A one-dimensional cluster ABCD with contact forces

The real line holds one particle A of mass 1, one particle B of mass 4, one particle C of mass 1 and one particle D of mass 1. H = Σpᵢ²/2mᵢ + Σgᵢⱼδ(xᵢ − xⱼ) over six pairs (ħ = 1), where g(AB) = −2, g(AC) = 0, g(AD) = 1, g(BC) = −3, g(BD) = −3 and g(CD) = −1. Is ABCD stable, and where is the bottom E of its spectrum?

Decimal bounds, including those on the margin of stability, are rounded outwards (lower ones down, upper ones up). Percentages come from the printed bounds.

A pair of reduced mass μ has the cusp exp(−κ|x|), with κ = −μg: κ(AB) = 2 × 4/5 = 8/5, κ(AC) = 0 × 1/2 = 0, κ(AD) = −1 × 1/2 = −1/2, κ(BC) = 3 × 4/5 = 12/5, κ(BD) = 3 × 4/5 = 12/5 and κ(CD) = 1 × 1/2 = 1/2. So AB is bound at −½ × 8/5 × 2 = −8/5, BC is bound at −½ × 12/5 × 3 = −18/5, BD is bound at −½ × 12/5 × 3 = −18/5 and CD is bound at −½ × 1/2 × 1 = −1/4.

Hall–Post: the internal kinetic energy is the sum of the pairs' relative ones with weights (mᵢ + mⱼ)/7, and each weight divides that pair's energy. Dropping the AD repulsion leaves E ≥ −(8/5)/(5/7) − (18/5)/(5/7) − (18/5)/(5/7) − (1/4)/(2/7) = −2639/200 = −13.1950.

Barta: E is at least the least Hψ/ψ of any positive ψ. The product ψ of the six cusps cancels every δ, and decays in each gap at the rate a = Σκ of the pairs spanning it. With vᵢ = −∂ᵢ ln ψ/mᵢ, the twelve orderings up to reflection have
ordering | a | v | Hψ/ψ = −Σ½mv² | probability, rounded to sum to 1
ABCD | 11/10, 43/10, 12/5 | −11/10, −4/5, 19/10, 12/5 | −657/100 | 0.1708
ABDC | 11/10, 43/10, 29/10 | −11/10, −4/5, 7/5, 29/10 | −707/100 | 0.1413
ACBD | 11/10, 4, 12/5 | −11/10, −29/10, 2/5, 12/5 | −801/100 | 0.1836
ACDB | 11/10, 4, 32/5 | −11/10, −29/10, −12/5, 8/5 | −1281/100 | 0.0688
ADBC | 11/10, 9/2, 29/10 | −11/10, −17/5, 2/5, 29/10 | −1091/100 | 0.1350
ADCB | 11/10, 9/2, 32/5 | −11/10, −17/5, −19/10, 8/5 | −1331/100 | 0.0612
BACD | 32/5, 43/10, 12/5 | −8/5, 21/10, 19/10, 12/5 | −1201/100 | 0.0294
BADC | 32/5, 43/10, 29/10 | −8/5, 21/10, 7/5, 29/10 | −1251/100 | 0.0243
BCAD | 32/5, 9/2, 12/5 | −8/5, 19/10, 21/10, 12/5 | −1201/100 | 0.0280
BDAC | 32/5, 4, 29/10 | −8/5, 12/5, 11/10, 29/10 | −1281/100 | 0.0261
CABD | 29/10, 4, 12/5 | −29/10, −11/10, 2/5, 12/5 | −801/100 | 0.0696
CBAD | 29/10, 9/2, 12/5 | −29/10, −2/5, 21/10, 12/5 | −961/100 | 0.0619
The least value, in ADCB, proves E ≥ −1331/100 = −13.3100. The probabilities go as 1/Πa, and averaging with their unrounded values gives E ≤ −9.2408.

The v need not be a gradient. Squaring ∂ᵢ + mᵢvᵢ proves E ≥ −max Σ½mv² whenever the separation speeds of two neighbours, before and after their exchange, add up to at least −2g: 4 for AB, 0 for AC, −2 for AD, 6 for BC, 6 for BD and 2 for CD. The optimum rounds to this, with v reversed and negated in mirror images.
ordering | v | Σ½mv²
ABCD | −1.64, −0.86, 2.1, 2.99 | 9.49905
ABDC | −1.54, −0.89, 1.98, 3.09 | 9.50425
ACBD | −1.21, −2.81, 0.23, 3.08 | 9.5291
ACDB | −1.01, −2.71, −1.78, 1.37 | 9.5201
ADBC | −0.87, −2.94, 0.19, 3.08 | 9.51565
ADCB | −0.78, −2.84, −1.77, 1.34 | 9.49465
BACD | −1.42, 1.8, 1.6, 2.26 | 9.4866
BADC | −1.39, 1.96, 1.14, 2.48 | 9.51
BCAD | −1.43, 1.75, 1.95, 2.01 | 9.54235
BDAC | −1.37, 2.04, 0.86, 2.56 | 9.4812
CABD | −2.9, −1.3, 0.32, 2.91 | 9.48885
CBAD | −3.11, −0.29, 2.09, 2.16 | 9.5211
In ADBC, for instance, AD has −2.07 + 0.07 = −2 with DABC, DB has 3.13 + 2.87 = 6 with ABDC and BC has 2.89 + 3.11 = 6 with ADCB. Hence E ≥ −9.54235.

For an upper bound, let the rate in a gap depend freely on the two groups that it separates: a = 1.2 for A–BCD, 6 for B–ACD, 3 for C–ABD, 2.7 for D–ABC, 4.7 for AB–CD, 4 for AC–BD and 4.3 for AD–BC.
ordering | probability | v | Σ½mv² | contacts Σga
ABCD | 0.1471 | −1.2, −0.875, 2, 2.7 | 7.896 | −2.4 − 14.1 − 2.7 = −19.2
ABDC | 0.1324 | −1.2, −0.875, 1.7, 3 | 8.196 | −2.4 − 14.1 − 3 = −19.5
ACBD | 0.1729 | −1.2, −2.8, 0.325, 2.7 | 8.496 | −12 − 8.1 = −20.1
ACDB | 0.0778 | −1.2, −2.8, −2, 1.5 | 11.14 | −4 − 18 = −22
ADBC | 0.1447 | −1.2, −3.1, 0.325, 3 | 10.24 | 1.2 − 12.9 − 9 = −20.7
ADCB | 0.0724 | −1.2, −3.1, −1.7, 1.5 | 11.47 | 1.2 − 4.3 − 18 = −21.1
BACD | 0.0294 | −1.5, 1.3, 2, 2.7 | 10.99 | −12 − 2.7 = −14.7
BADC | 0.0265 | −1.5, 1.3, 1.7, 3 | 11.29 | −12 + 4.7 − 3 = −10.3
BCAD | 0.0322 | −1.5, 1.7, 1.6, 2.7 | 10.87 | −18 + 2.7 = −15.3
BDAC | 0.0311 | −1.5, 2, 1, 3 | 11.50 | −18 + 4 = −14
CABD | 0.0692 | −3, −1, 0.325, 2.7 | 8.856 | −8 − 8.1 = −16.1
CBAD | 0.0643 | −3, −0.325, 1.6, 2.7 | 9.636 | −9 − 8.6 + 2.7 = −14.9
The unrounded entries give E ≤ −9.3650, and sums of 3, 8 and 24 such functions give −9.3854, −9.4149 and −9.4232 (1.2 s).

Against E ≤ −9.4232, relative gaps are 40% for Hall–Post, 41% for Barta and 0.92% for the unrounded v, whose bound is −9.5100 (30 ms). Dropping the AD repulsion lowers that to −10.355. Uncertified, the optimum's multipliers (and the trial state) give probability 0.156 (0.163) to ACBD, 0.158 (0.150) to ADBC and 0.123 (0.135) to ABCD, the trial state's three likeliest orderings, while ⟨δ⟩ is 1.31 (1.27) for AB, 0.83 (0.86) for AC, 0.65 (0.74) for AD, 2.62 (2.62) for BC, 2.55 (2.55) for BD and 1.55 (1.57) for CD.

The same bound on the fragments gives thresholds of at least −8.6744 for A + BCD, at least −5.2454 for D + ABC, at least −4.4687 for C + ABD, −18/5 for AC + BD, −18/5 for AD + BC, −37/20 for AB + CD and at least −0.2501 for B + ACD. So ABCD is stable, by at least 0.7488, or about 7.9% of |E|.